CH₃ torsion in trichloro(methyl)silane: the A–E splitting

The CH₃ group of trichloro(methyl)silane (SMILES C[Si](Cl)(Cl)Cl) turns about its C–Si bond. In cm⁻¹, on 2π-periodic functions,

H = −5.26 d²/dφ² + V, V = 679(1 − cos 3φ)/2 + 2(1 − cos 6φ)/2.

V was fitted to MP2/def2-TZVP energies along a relaxed scan, and F = 5.26 comes from the reduced moment of inertia; the rounded numbers define H.

H mixes the waves exp(imφ) only within a class of m modulo 3. Let E_A and E_E be the lowest levels for m ≡ 0 and m ≡ 1, and bound δ = E_E − E_A. All claims are about this model, not about experiment.

Bounds, including derived ones, are rounded outwards (lower ones down, upper ones up). Widths, ratios and the difference of two Ritz values come from the printed numbers.

With c = cos 3φ, V = 341.5 − 339.5c − 2c² ≥ 0. The positive function exp(bc) has local energy Hψ/ψ = V + 47.34(bc − b²(1 − c²)). At b = 1.77 that is 193.1885 − 255.7082c + 146.3115c², least at c = 0.874, so by Barta's inequality both levels are at least 81.46.

In plane waves the diagonal is 5.26m² + 340.5, and m is coupled to m ± 3 by −169.75 and to m ± 6 by −0.5. For E_E keep the 5 waves m = −5, −2, 1, 4, 7, whose diagonal entries are 472, 361.54, 345.76, 424.66, 598.24. The lowest eigenvector of this block is about (0.256, 0.573, 0.653, 0.403, 0.136), and gives E_E ≤ 91.8.

Since V ≥ 0 and E_E ≤ 91.8, on the omitted waves H − E_E is at least the diagonal matrix 5.26m² − 91.8, which is 244.84 at m = −8, 434.2 at m = 10, 544.66 at m = −11 and 797.14 at m = 13, and larger beyond. Eliminating them (a Schur complement) therefore takes at most Σₘ H_am H_mb/(5.26m² − 91.8) from the block, as a matrix in a and b. The corners lose 169.75²/244.84 + 0.5²/544.66 = 117.69 at m = −5 and 169.75²/434.2 + 0.5²/797.14 = 66.364 at m = 7; the off-diagonal entries beside them lose 0.347 and 0.195, and the diagonal loses 0.00102 at m = −2 and 0.000576 at m = 4. With 79.2 subtracted from its diagonal, the lowered block has the positive pivots 275.1, 177.2, 103.3, 65.00, 4.1. So E_E ≥ 79.2.

Keeping more waves of least |m| in each class gives:

waves | E_A | E_E | δ | width/final δ | time
1 | ≤ 340.5 | ≤ 345.8 | no bound | – | 1 ms
3 | [−162, 123] | [−5187, 127] | [−5310, 289] | 1.4×10⁷ | 9 ms
5 | [82.92, 90.61] | [79.2, 91.8] | [−12, 9] | 52000 | 20 ms
7 | [86.91, 87.18] | [86.82, 87.30] | [−0.36, 0.39] | 1800 | 30 ms
9 | [87.0046, 87.0096] | [87.003, 87.014] | [−0.007, 0.010] | 42 | 50 ms
11 | [87.005768, 87.005818] | [87.00615, 87.00629] | [0.00033, 0.00053] | 0.49 | 70 ms
13 | [87.00577647, 87.00577678] | [87.00618308, 87.00618397] | [0.0004063, 0.0004075] | 0.0030 | 100 ms
15 | [87.0057765164, 87.0057765175] | [87.0061832048, 87.0061832086] | [0.0004066873, 0.0004066922] | 1.2×10⁻⁵ | 100 ms

With 1 wave the omitted floor, 47.34 at |m| = 3, is not above the rounded upper bound 340.5, so E_A has no Schur bound. Barta's bound misses E_A by 5.5, or 14000 times δ, and the Schur bound overtakes it with 5 waves. The two levels' brackets separate with 11 waves. The difference of two Ritz values is no bound: with 9 waves it is 0.0044. For trichloro(methyl)silane the splitting is 12.192 to 12.193 MHz, 7.73×10⁻⁵ of the free rotor's value 5.26 cm⁻¹.

Changing one thing at a time:

change | waves | E_A | δ | lower end/0.0004066873
CD₃ (F = 2.65) | 21 | [62.424, 62.425] | [7.048×10⁻⁷, 7.049×10⁻⁷] | 0.00173
CT₃ (F = 1.79) | 23 | [51.540, 51.541] | [6.254×10⁻⁹, 6.255×10⁻⁹] | 1.54×10⁻⁵
cos 6φ term dropped | 15 | [86.575, 86.576] | [0.000413820, 0.000413825] | 1.02
coefficient 679 lowered to 580 | 15 | [80.229, 80.230] | [0.001131, 0.001132] | 2.78
coefficient 679 raised to 780 | 17 | [93.427, 93.428] | [0.0001528, 0.0001529] | 0.376

Without the term in cos 6φ H is Mathieu's operator with q = 679/47.34 ≈ 14.3431. The deep-well formula 284.04·√(2/π)·q^(3/4)·exp(−4√q) gives 0.0004403, which is 1.06 times the certified 0.000413820.

Gaps and ratios use the printed bounds unless stated. Intermediate decimals and uncertified values are each rounded from full precision. The final splitting is the row with 15 waves.